Closed-form bounds for dibenz[a,c]anthracene in the Hubbard model

The molecule is C₂₂H₁₄, with the SMILES c1ccc2cc3c4ccccc4c4ccccc4c3cc2c1. Its 22 carbons, numbered in that order, have one π orbital each, and the 26 bonds are 1–2–…–22, 1–22, 4–21, 6–19, 7–12 and 13–18. The Hamiltonian is H = −t Σ hᵢⱼ + U Σ nᵢ↑nᵢ↓, where hᵢⱼ = Σσ (c†ᵢσ cⱼσ + h.c.) hops along a bond. Here t = 1 and U = 2.4, so energies are in units of t.

We bracket E₀, the lowest energy of this finite lattice model with 22 π electrons, from the bond graph and its spectrum. Working figures are rounded, while bounds come from interval arithmetic.

Bounds are rounded outwards (lower ones down, upper ones up), and working figures to the nearest. Gaps and percentages come from the printed bounds.

The graph is bipartite, with the 11 atoms 1, 3, 5, 7, 9, 11, 13, 15, 17, 19 and 21 on one sublattice and 11 on the other, so by Lieb's theorem the ground state has spin 0. Its adjacency matrix A has no zero eigenvalues, and the eigenvalues are ±x, where y = x² solves y¹¹ − 26y¹⁰ + 287y⁹ − … − 169 = 0. So x = 2.5588, 2.2219, 1.9710, 1.7223, 1.3797, 1.3165, 1.2019, 1.0949, 0.7908, 0.7140 and 0.4991. Dropping the repulsion gives E₀ ≥ −2Σx ≥ −30.942.

Langer and Mattis's bound splits H − 13.2 by spin, into two copies of Tσ + 0.6Σsᵢ(nᵢσ − ½), where Tσ is one spin's hopping and sᵢ = 2nᵢ,−σ − 1 = ±1 is conserved. With s the diagonal matrix of those signs, each is at least −½tr√(A² + 0.36 − 0.6(As + sA)). Changing sign on one sublattice reverses only the last term, so by concavity it can be dropped:
E₀ ≥ 13.2 − tr√(A² + 0.36) ≈ 13.2 − 2(2.6282 + 2.3015 + 2.0603 + 1.8238 + 1.5045 + 1.4468 + 1.3433 + 1.2485 + 0.9927 + 0.9326 + 0.7804) = −20.9252, and the certified bound is E₀ ≥ −20.926.

Counting closed walks avoids the eigenvalues. From tr A² = 52, Jensen's inequality gives E₀ ≥ 13.2 − 22√(26/11 + 0.36) ≥ −23.108. The graph has 26 bonds, 38 two-bond paths, 57 three-bond paths, eight three-armed stars and five 6-cycles, so tr A⁴ = 2×26 + 4×38 = 204 and tr A⁶ = 2×26 + 12×38 + 6×57 + 12×8 + 12×5 = 1006. The Gauss rule with these moments of y = x² has nodes at the roots of 446y² − 2881y + 2674, 1.12359 and 5.33606, with weights 15.52372 and 6.47628. It can only overestimate √(y + 0.36), whose fourth derivative is negative, so E₀ ≥ −21.165, which recovers 89% of the 2.182 that Jensen lost.

For upper bounds, let the two spins fill the negative levels of −A with opposite staggered potentials ±Δ. At Δ = 0.3, with ω = √(x² + Δ²), each eigenvalue ±x contributes −x²/ω to the hopping energy and Δ/ω to the total staggered moment.

x | eigenvalues | ω | x²/ω | Δ/ω
2.5588 | 2 | 2.5763 | 2.5414 | 0.1164
2.2219 | 2 | 2.2421 | 2.2019 | 0.1338
1.9710 | 2 | 1.9937 | 1.9486 | 0.1505
1.7223 | 2 | 1.7482 | 1.6968 | 0.1716
1.3797 | 2 | 1.4119 | 1.3482 | 0.2125
1.3165 | 2 | 1.3502 | 1.2836 | 0.2222
1.2019 | 2 | 1.2388 | 1.1661 | 0.2422
1.0949 | 2 | 1.1353 | 1.0559 | 0.2642
0.7908 | 2 | 0.8458 | 0.7394 | 0.3547
0.7140 | 2 | 0.7745 | 0.6582 | 0.3873
0.4991 | 2 | 0.5823 | 0.4278 | 0.5152

The hopping energy is −30.1358, and the moment per atom is m = 0.25187. Each atom's double occupancy is (1 − mᵢ²)/4, and uneven moments only lower the total, so this spin-density wave's repulsion is at most 13.2(1 − m²) ≈ 12.3626, and E₀ ≤ −17.773. A self-consistent unrestricted determinant reaches −17.792, with |n↑ − n↓| = 0.39 (5, 20), 0.36 (3, 22), 0.32 (1, 2), 0.29 (8, 17), 0.28 (11, 14), 0.27 (9, 10, 15, 16), 0.25 (6, 19), 0.23 (4, 21) and 0.22 (7, 12, 13, 18) on the atoms in brackets.

The free determinant Φ can also be mixed with Σ(nᵢ↑ − ½)(nᵢ↓ − ½)Φ. Φ's bond orders pᵢⱼ = (sign A)ᵢⱼ are 0.598 (1–2), 0.727 (1–22), 0.549 (3–4), 0.575 (4–5), 0.502 (4–21), 0.658 (5–6), 0.420 (6–7), 0.513 (6–19), 0.607 (7–8), 0.564 (7–12), 0.686 (8–9), 0.640 (9–10), 0.686 (10–11), 0.607 (11–12) and 0.420 (12–13) up to symmetry. Before rounding, they have Σp⁴ = 3.7586 over all pairs and Σp³ = 5.8167 over bonds. By Wick's theorem the new state has norm² v = (22 + 2×3.7586)/16 = 1.8448, and lies (30.9418 + 2×5.8167)/(4v) = 5.7696 above Φ. This two-state mixture has about −17.7418 + 2.8848 − √(2.8848² + 5.76v), and gives E₀ ≤ −19.209.

With the two-state mixture, −20.926 ≤ E₀ ≤ −19.209, a gap of 8.9% of that state's binding energy from separate atoms. The ground state is also a trial state at any other U′, with energy E₀ + (U′ − 2.4)D, where D = Σ⟨nᵢ↑nᵢ↓⟩. Langer and Mattis's bound is −28.345 at U′ = 0.5 and −14.894 at U′ = 5, so (−14.894 + 19.209)/2.6 ≤ D ≤ (−19.209 + 28.345)/1.9. The mean double occupancy D/22 therefore lies between 0.075 and 0.219.